Bounds on the spin states of an octahedral d⁵ complex

The cluster has seven orbitals and nine electrons, with model parameters in eV:
- ion A: orbitals xz, yz, xy, z² and x²−y² at ε = −21.6, with z² and x²−y² raised by 1; U = 6, J = 0.8
- ligand L: orbitals z² and x²−y² at ε = 0; no interaction
Each atom has Σ εᵢnᵢ + U Σ nᵢ↑nᵢ↓, plus Kanamori's (U − 5J/2)nᵢnⱼ − 2J Sᵢ·Sⱼ + J(c†ᵢ↑c†ᵢ↓cⱼ↓cⱼ↑ + h.c.) for each pair of its orbitals. The hopping −t Σσ (c†ᵢσ cⱼσ + h.c.) has t = 1.7 for A(z²)–L(z²) and A(x²−y²)–L(x²−y²). Ligand orbitals are named after the d orbitals whose symmetry they share.

E(S) is this finite model's lowest energy with total spin S, measured from −70 eV, the rounded minimum without hopping. Which spin is lowest, and how much of the Hilbert space does a proof need?

Bounds are rounded outwards (lower ones down, upper ones up, after a tiny safety margin that can shift even round values). Unless stated otherwise, differences and percentages come from the printed numbers, and those marked ≤ are rounded up.

Write n(s) for an atom with n electrons and spin s. The atomic multiplets used below are
- A: 5(5/2) at −70; 5(3/2) at −66.481; 5(1/2) at −64.685; 6(2) at −68 and −67; 6(1) at −65.4, −64.8 and −63.881; 6(0) at −63.8; 7(3/2) at −62.4 and −61.4; 7(1/2) at −60
- L: 0 for any filling

Sort the states of spin S into classes by the multiplet on each atom. If a state's parts have lengths xₖ, then ⟨H⟩ ≥ Σ fₖxₖ² − 2Σ τₖₗxₖxₗ, where fₖ is class k's atomic energy and τₖₗ, for l < k, is the norm of the hopping between two classes. So this comparison matrix's lowest eigenvalue bounds E(S) from below. H also conserves the parity of the electron count in each of {A(z²), L(z²)}, {A(x²−y²), L(x²−y²)}, A(xz), A(yz) and A(xy), so each parity sector can have its own matrix, and E(S) is at least the least of their bounds. Numerically a lowest state lies in (even, even, even, even, odd) for S = 1/2, (odd, even, even, odd, odd) for S = 3/2 and (odd, odd, odd, odd, odd) for S = 5/2. There the matrix has 20 classes for S = 1/2, 10 classes for S = 3/2 and three classes for S = 5/2, of which the table lists the main ones.

class | A L | f | τ to earlier rows, S = 1/2 | τ to earlier rows, S = 3/2 | τ to earlier rows, S = 5/2 | x² at the bound, S = 5/2 | true weight
1 | 5(5/2) 4(0) | 0 | no such state | no such state | – | 0.720 | 0.720
2 | 6(2) 3(1/2) | 2 | no such state | – | no such state | – | –
3 | 6(2) 3(1/2) | 3 | no such state | no such state | 2.40 to 1 | 0.267 | 0.267
4 | 5(3/2) 4(0) | 3.519 | no such state | 1.79 to 2 | no such state | – | –
5 | 6(1) 3(1/2) | 4.6 | – | no such state | no such state | – | –
6 | 6(1) 3(1/2) | 5.2 | no such state | 1.79 to 4 | no such state | – | –
7 | 5(1/2) 4(0) | 5.315 | 2.80 to 5 | no such state | no such state | – | –
8 | 6(1) 3(1/2) | 6.119 | no such state | 1.26 to 4 | no such state | – | –
9 | 6(0) 3(1/2) | 6.2 | 1.62 to 7 | no such state | no such state | – | –
10 | 7(3/2) 2(1) | 7.6 | 2.62 to 5 | no such state | no such state | – | –
11 | 7(3/2) 2(0) | 8.6 | no such state | 2.33 to 2, 1.70 to 6, 1.26 to 8 | no such state | – | –
12 | 7(3/2) 2(1) | 8.6 | no such state | 1.04 to 2, 1.74 to 6, 0.940 to 8 | no such state | – | –
13 | 7(1/2) 2(0) | 10 | 1.96 to 5, 1.60 to 9 | no such state | no such state | – | –
14 | 7(1/2) 2(1) | 10 | 0.801 to 5, 2.40 to 9 | no such state | no such state | – | –
the rest | … | … | … | … | … | 0.013 | 0.013

With their entries unrounded, the whole matrices' lowest eigenvalues are at least 0.1718, −0.6077 and −1.4658. Next, keep all states below a cut in f. Alone they give an upper bound. Keeping their coupling to the rest, whose own block is replaced by floors from its comparison matrix, gives a lower bound. For S = 5/2 the cuts keep 1, 7, 11, 21 and 21 of 21 states. The last row is a verified diagonalization, and the others took 1.4 s in all.

method | E(1/2) | E(3/2) | E(5/2)
classes by charge alone | ≥ −0.124 | ≥ −1.218 | ≥ −1.810
classes by multiplet | ≥ −0.150 | ≥ −0.608 | ≥ −1.466
classes by multiplet and parity | ≥ 0.171 | ≥ −0.608 | ≥ −1.466
cut at 1 eV | ≥ 0.171 | ≥ −0.608 | [−1.466, 0.001]
cut at 3 eV | ≥ 0.171 | [−0.608, 2.001] | [−1.466, 0.001]
cut at 6 eV | [0.171, 2.135] | [−0.608, 0.572] | [−1.466, −1.333]
cut at 10 eV | [0.406, 1.214] | [−0.323, −0.254] | [−1.466, −1.465]
cut at 16 eV | [0.458, 0.619] | [−0.323, −0.289] | [−1.466, −1.465]
all states | [0.4714, 0.4715] | [−0.3226, −0.3225] | [−1.4658, −1.4657]

For S = 5/2 the multiplet bound in the sector shown is tight to 10⁻⁶ eV before rounding. Finer classes needn't help: for S = 1/2, splitting the charge classes by multiplet lowers the bound. The ground state is a sextet, and the quartet is 1143.1 to 1143.3 meV higher. Given its upper bound, the rows down to classes by charge alone already exclude the other spins shown.

With every hopping scaled, the bound by multiplet and parity and a numerical eigenvector give these brackets.

factor | E(1/2) | E(3/2) | E(5/2) | width/|E(5/2)|
0.25 | [3.983, 4.000] | [1.8030, 1.8067] | [−0.11729, −0.11728] | ≤0.01%
0.5 | [2.883, 2.956] | [1.245, 1.288] | [−0.43860, −0.43859] | ≤0.01%
1.5 | [−2.900, −2.289] | [−2.966, −2.308] | [−2.76149, −2.76148] | ≤0.01%
2 | [−6.161, −5.211] | [−5.543, −4.476] | [−4.19184, −4.19183] | ≤0.01%